Whole electrons as constraints: carbodiimide (HNCNH) as the C–N1 bond stretches, (8e, 7o)

The model geometry is C2, with these bond lengths in Å: each C–N 1.22; N1–H1, N2–H2 0.99. Angles: N1–C–N2 180°, H1–N1–C 126°. Dihedral: H1–N1–N2–H2 −98°. From there C–N1 is set to r = 1.22, 2.4, 3 and 3.9 Å, the pieces moving rigidly. At each point H is the Coulomb Hamiltonian of 8 electrons in the 7 active orbitals of a singlet CASSCF/cc-pVDZ solution, with 7 inner orbitals kept full. This finite model is defined by its integrals in double precision, and its lower bounds say nothing about the continuum.

The active orbitals are rotated to diagonalize their Löwdin population on one side of the bond, A (N1 and H1), assigned to A if that exceeds ½, and made natural within each side. At 3.9 Å, A has orbitals 1 and 2 of these:
1: N1 2p
2: N1 2p
3: on C; C 2s 68%, C 2p 26%
4: π(C–N2); N2 2p 65%, C 2p 23%
5: π(C–N2); N2 2p 66%, C 2p 34%
6: π*(C–N2); C 2p 64%, N2 2p 34%
7: π*(C–N2); C 2p 71%, N2 2p 22%

E(r) is H's lowest singlet eigenvalue, in millihartree (mEh) from −147.997 hartree, and the stretching energy is E(3.9 Å) − E(1.22 Å). Do the density-matrix lower bounds share out fractions of an electron, and what does it buy to forbid that?

Energy bounds are rounded outwards (lower ones down, upper ones up). The gaps and percentages that follow come from the printed numbers.

⟨H⟩ is linear in the one- and two-electron density matrices (the moments), so its minimum under conditions that every state obeys is a lower bound, here certified in interval arithmetic. The minimizing moments are called the optimum. With annihilators a, occupations n = a†a and their total N, ⟨B†B⟩ ≥ 0 for any linear combination B of monomials aa (D), a†a† (Q) or a†a (G). For aaa (T1) or a†aa (T2), the three-electron terms cancel in ⟨B†B + BB†⟩ ≥ 0. The moments are spin-invariant, and obey the sum rules ⟨X(N − 8)⟩ = ⟨XS_z⟩ = 0 for X = 1 or a†a.

A count K, meaning a sum of occupations with integer coefficients, has integer eigenvalues, so ⟨(K − j)(K − j − 1)⟩ ≥ 0 for every whole j. This cut is linear in the moments. It says that if ⟨K⟩ has the fractional part f, then K's variance is at least f(1 − f), where G only asks for 0.

Full CI gives a numerically exact trial state Ψ, and a stretching energy of 181.034 mEh. Each lower bound below is followed by its gap to the trial energy, as a share of that. N_A counts the active electrons on A, and is listed by its mean and variance (rounded and uncertified). A ! marks a variance that no state could have.
r | E ≤ | N_A in Ψ | E ≥ by DQG | its N_A | E ≥ by DQG+T1+T2 | its N_A
1.22 Å | −0.398 | 2.715, 0.571 | −6.77 (3.5%) | 2.714, 0.556 | −0.761 (0.20%) | 2.715, 0.569
2.4 Å | 197.438 | 2.045, 0.052 | 182.70 (8.1%) | 2.089, 0.060 ! | 196.266 (0.65%) | 2.047, 0.052
3 Å | 184.333 | 2.004, 0.004 | 175.16 (5.1%) | 2.040, 0.010 ! | 183.561 (0.43%) | 2.005, 0.004
3.9 Å | 180.636 | 2.000, 0.000 | 172.61 (4.4%) | 2.034, 0.003 ! | 179.932 (0.39%) | 2.002, 0.000 !
So at 3.9 Å, DQG and DQG+T1+T2 share the charge between the sides as no state or mixture of states could.

At 3.9 Å, Ψ has the leading weights |2022200⟩ 0.476, |0222200⟩ 0.461, |2021111⟩ 0.011, |0221111⟩ 0.011 (digits are occupations), and the mean occupations 1.02, 0.98, 1.99, 1.95, 1.94, 0.06, 0.06. The DQG optimum has 1.03, 1.01, 1.97, 1.93, 1.93, 0.07, 0.07. Another singlet lies within 1 mEh of Ψ, so a difference in occupations need not be an error. A search over coefficients 0 and ±1 now adds, at first one at a time, cuts that are violated by over 0.001 (n with no arrow counts both spins). Each line describes the optimum under the cuts above it, only the first few are shown, and a sum marked ≈ was taken before rounding. From DQG, each line's cut is the best of up to six tried, except an opening one for N_A.

From DQG, where E ≥ 172.61:
K = N_A = n₁ + n₂ has the mean 1.028 + 1.006 ≈ 2.034 and, from its terms' variances and covariances, the variance 0.671 + 0.668 + 2(−0.668) ≈ 0.003, below 0.034×0.966 = 0.033 (in Ψ, 2.000 and 0.000). Imposing ⟨(K − 2)(K − 3)⟩ ≥ 0 gives E ≥ 174.87, with 28% of the gap closed.
K = n₁ + n₂ + n₃↑ has the mean 2.9899 and the variance 0.0045, below 0.9899×0.0101 = 0.0100 (in Ψ, 2.9930 and 0.0071). Imposing ⟨(K − 2)(K − 3)⟩ ≥ 0 gives E ≥ 175.36, with 34% of the gap closed so far.
K = n₁ + n₂ − n₆↑ has the mean 1.967 and the variance 0.022, below 0.967×0.033 = 0.032 (in Ψ, 1.968 and 0.032). Imposing ⟨(K − 1)(K − 2)⟩ ≥ 0 gives E ≥ 175.52, with 36% of the gap closed so far.
K = n₁ + n₂ − n₇↑ has the mean 1.9674 and the variance 0.0253, below 0.9674×0.0326 = 0.0315 (in Ψ, 1.9690 and 0.0303). Imposing ⟨(K − 1)(K − 2)⟩ ≥ 0 gives E ≥ 175.56, with 37% of the gap closed so far.

From DQG+T1+T2, where E ≥ 179.932:
K = N_A = n₁ + n₂ has the mean 2.0018 and the variance 0.0002, below 0.0018×0.9982 = 0.0018 (in Ψ, 2.0001 and 0.0002). Imposing ⟨(K − 2)(K − 3)⟩ ≥ 0 gives E ≥ 179.980, with 6.8% of the gap closed.

At 2.4 Å, the orbitals are 1 [N1 2p], 2 [N1 2p], 3 [π(C–N2)], 4 [π(C–N2)], 5 [on C], 6 [π*(C–N2)] and 7 [π*(C–N2)], with the first 2 on A. Ψ has the leading weights |2022200⟩ 0.650, |0222200⟩ 0.235, |2122100⟩ 0.044, |2011211⟩ 0.015, and the mean occupations 1.49, 0.55, 1.94, 1.94, 1.93, 0.07, 0.07. The DQG optimum has 1.50, 0.59, 1.93, 1.92, 1.88, 0.10, 0.09.

From DQG, where E ≥ 182.70:
K = N_A = n₁ + n₂ has the mean 1.496 + 0.592 ≈ 2.089 and, from its terms' variances and covariances, the variance 0.683 + 0.692 + 2(−0.657) ≈ 0.060, below 0.089×0.911 = 0.081 (in Ψ, 2.045 and 0.052). Imposing ⟨(K − 2)(K − 3)⟩ ≥ 0 gives E ≥ 183.32, with 4.2% of the gap closed.
K = n₂↑ + n₅↑ − n₅↓ has the mean 0.292 and the variance 0.196, below 0.292×0.708 = 0.207 (in Ψ, 0.276 and 0.202). Imposing ⟨K(K − 1)⟩ ≥ 0 gives E ≥ 183.49, with 5.4% of the gap closed so far.
K = n₂↑ + n₄ + n₅↑ + n₇ has the mean 3.254 and the variance 0.172, below 0.254×0.746 = 0.189 (in Ψ, 3.250 and 0.201). Imposing ⟨(K − 3)(K − 4)⟩ ≥ 0 gives E ≥ 183.52, with 5.6% of the gap closed so far.

The lower bounds after up to 21 such cuts each (at most 12 a round), with the share of each gap that the cut for N_A alone closes, and that all of them close (– if the search found none violated by over 0.001, or there was no gap):
r | DQG and cuts | N_A alone | all cuts | DQG+T1+T2 and cuts | N_A alone | all cuts
1.22 Å | −6.77 (3.5%) | – | – | −0.761 (0.20%) | – | –
2.4 Å | 183.61 (7.6%) | 4.2% (E ≥ 183.32) | 6.2% | 196.266 (0.65%) | – | –
3 Å | 176.99 (4.1%) | 20% (E ≥ 176.96) | 20% | 183.561 (0.43%) | – | –
3.9 Å | 175.60 (2.8%) | 28% (E ≥ 174.87) | 37% | 179.980 (0.36%) | 6.8% (E ≥ 179.980) | 6.8%

At 3.9 Å, DQG with cuts (21 s, the whole search included) is still looser than DQG+T1+T2 without (9.9 s). In this orbital space the stretching energy is at least 172.61 − (−0.398) = 173.008 mEh by DQG, and at least 179.980 − (−0.398) = 180.378 by DQG+T1+T2 and cuts.